Three to six bosons of nucleon mass with a Yukawa force: energy bounds

N bosons of nucleon mass move in the three-dimensional continuum at zero total momentum, with H = Σpᵢ²/2m + Σv(rᵢⱼ) and
v(r) = −33.1 exp(−0.5r)/r.
Energies are in MeV and lengths in fm, with ħ²/m = 41.47. N = 3 and 4 model the triton and ⁴He, whose spin and isospin allow a symmetric function of space; N = 5 and 6 are not nuclei. Bound the ground-state energy E for N = 3 to 6, and decide which clusters are stable.

Bounds and ranges are rounded outwards (lower ends down, upper ends up), with pair levels rounded down, and ⟨h⟩ and its terms up. Percentages come from the printed numbers, and those after ≤ are rounded up.

Pair bounds. E is at least the number of pairs times the lowest level of h = −a∇² + v. Dropping each pair's overall motion gives a = 41.47/(N − 1); the Hall–Post identity Σ(pᵢ − pⱼ)² = NΣpᵢ² − (Σpᵢ)² drops nothing and gives a = 82.94/N. From above, exp(−Σrᵢⱼ²/2Ns) gives each pair ⟨h⟩ = 3a/4s + ⟨v⟩. Percentages are gaps to the best upper bound, relative to its size.

N = 3. With a = 20.735, E ≥ 3 × (−2.546) = −7.638 (593%); with a ≈ 27.65, E ≥ 3 × (−0.729) = −2.187 (98%, 0.02 s). No s was found that makes ⟨h⟩ negative.

N = 4. With a ≈ 13.82, E ≥ 6 × (−7.49) = −44.94 (340%); with a = 20.735, E ≥ 6 × (−2.55) = −15.30 (50%, <0.01 s). At s = 2.58, E ≤ 6 × (6.028 − 6.802) = −4.644; a function of Σrᵢⱼ² reaches −7.945.

N = 5. With a ≈ 10.37, E ≥ 10 × (−13.18) = −131.80 (270%); with a = 16.588, E ≥ 10 × (−4.88) = −48.80 (37%, 0.02 s). At s = 1.28, E ≤ 10 × (9.720 − 12.241) = −25.210; a function of Σrᵢⱼ² reaches −30.747.

N = 6. With a = 8.294, E ≥ 15 × (−19.19) = −287.85 (236%); with a ≈ 13.82, E ≥ 15 × (−7.49) = −112.35 (31%, 0.01 s). At s = 0.792, E ≤ 15 × (13.10 − 17.68) = −68.70; a function of Σrᵢⱼ² reaches −77.06.

Upper bounds from sums of K Gaussians exp(−Σcᵢⱼrᵢⱼ²), symmetrized as needed:
system | K | E ≤ | gap to the best lower bound | time
N = 3 | 4 | −1.010 | 107% | 0.1 s
N = 3 | 12 | −1.100 | 99% | 0.4 s
N = 3 | 32 | −1.102 | 98% | 2.0 s
N = 4 | 1 | −4.64 | 104% | 0.01 s
N = 4 | 4 | −10.08 | 51% | 0.2 s
N = 4 | 10 | −10.21 | 50% | 0.8 s
N = 4 | 24 | −10.22 | 50% | 8.6 s
N = 5 | 1 | −25.22 | 66% | 0.04 s
N = 5 | 2 | −34.78 | 39% | 0.6 s
N = 5 | 6 | −35.58 | 37% | 4.5 s
N = 5 | 14 | −35.65 | 37% | 33 s
N = 6 | 1 | −68.89 | 51% | 0.3 s
N = 6 | 2 | −84.69 | 32% | 8.8 s
N = 6 | 4 | −85.58 | 31% | 27 s
N = 6 | 7 | −85.76 | 31% | 92 s
Bases with ⟨H⟩ ≥ 0 are left out. Temple's inequality is not used, as it needs ⟨H²⟩, which for this potential and these states was not available in closed form.

Uncertified moments, in h's lowest level / in the last trial state:
N | ⟨T⟩ | rms r | R: probability of r < R
3 | 12.78 / 10.46 | 5.604 / 5.665 | 1.3: 0.093 / 0.065; 3.7: 0.498 / 0.448; 11: 0.951 / 0.955
4 | 51.06 / 44.43 | 3.019 / 2.874 | 0.84: 0.100 / 0.069; 2.2: 0.511 / 0.478; 5.7: 0.950 / 0.970
5 | 124.7 / 109.8 | 2.136 / 2.021 | 0.62: 0.098 / 0.065; 1.6: 0.511 / 0.478; 4: 0.951 / 0.975
6 | 244.0 / 215.4 | 1.672 / 1.580 | 0.5: 0.099 / 0.064; 1.2: 0.475 / 0.435; 3.1: 0.950 / 0.977
Dividing ⟨h⟩'s excess by h's even-parity gap bounds the chance that a pair is outside that level: (−0.3673 + 0.729)/0.729 ≤ 50% for N = 3, (−1.703 + 2.55)/2.55 ≤ 34% for N = 4, (−3.565 + 4.88)/4.88 ≤ 27% for N = 5 and (−5.717 + 7.49)/7.49 ≤ 24% for N = 6.

Results. Two particles do not bind. For N = 3, −2.187 ≤ E ≤ −1.102: bound although no part of it is. For N = 4, −15.30 ≤ E ≤ −10.22: it is 8.0 to 14.2 MeV below its lowest break-up threshold. For N = 5, −48.80 ≤ E ≤ −35.65: it is 20 to 39 MeV below its lowest break-up threshold. For N = 6, −112.35 ≤ E ≤ −85.76: it is 36 to 77 MeV below its lowest break-up threshold.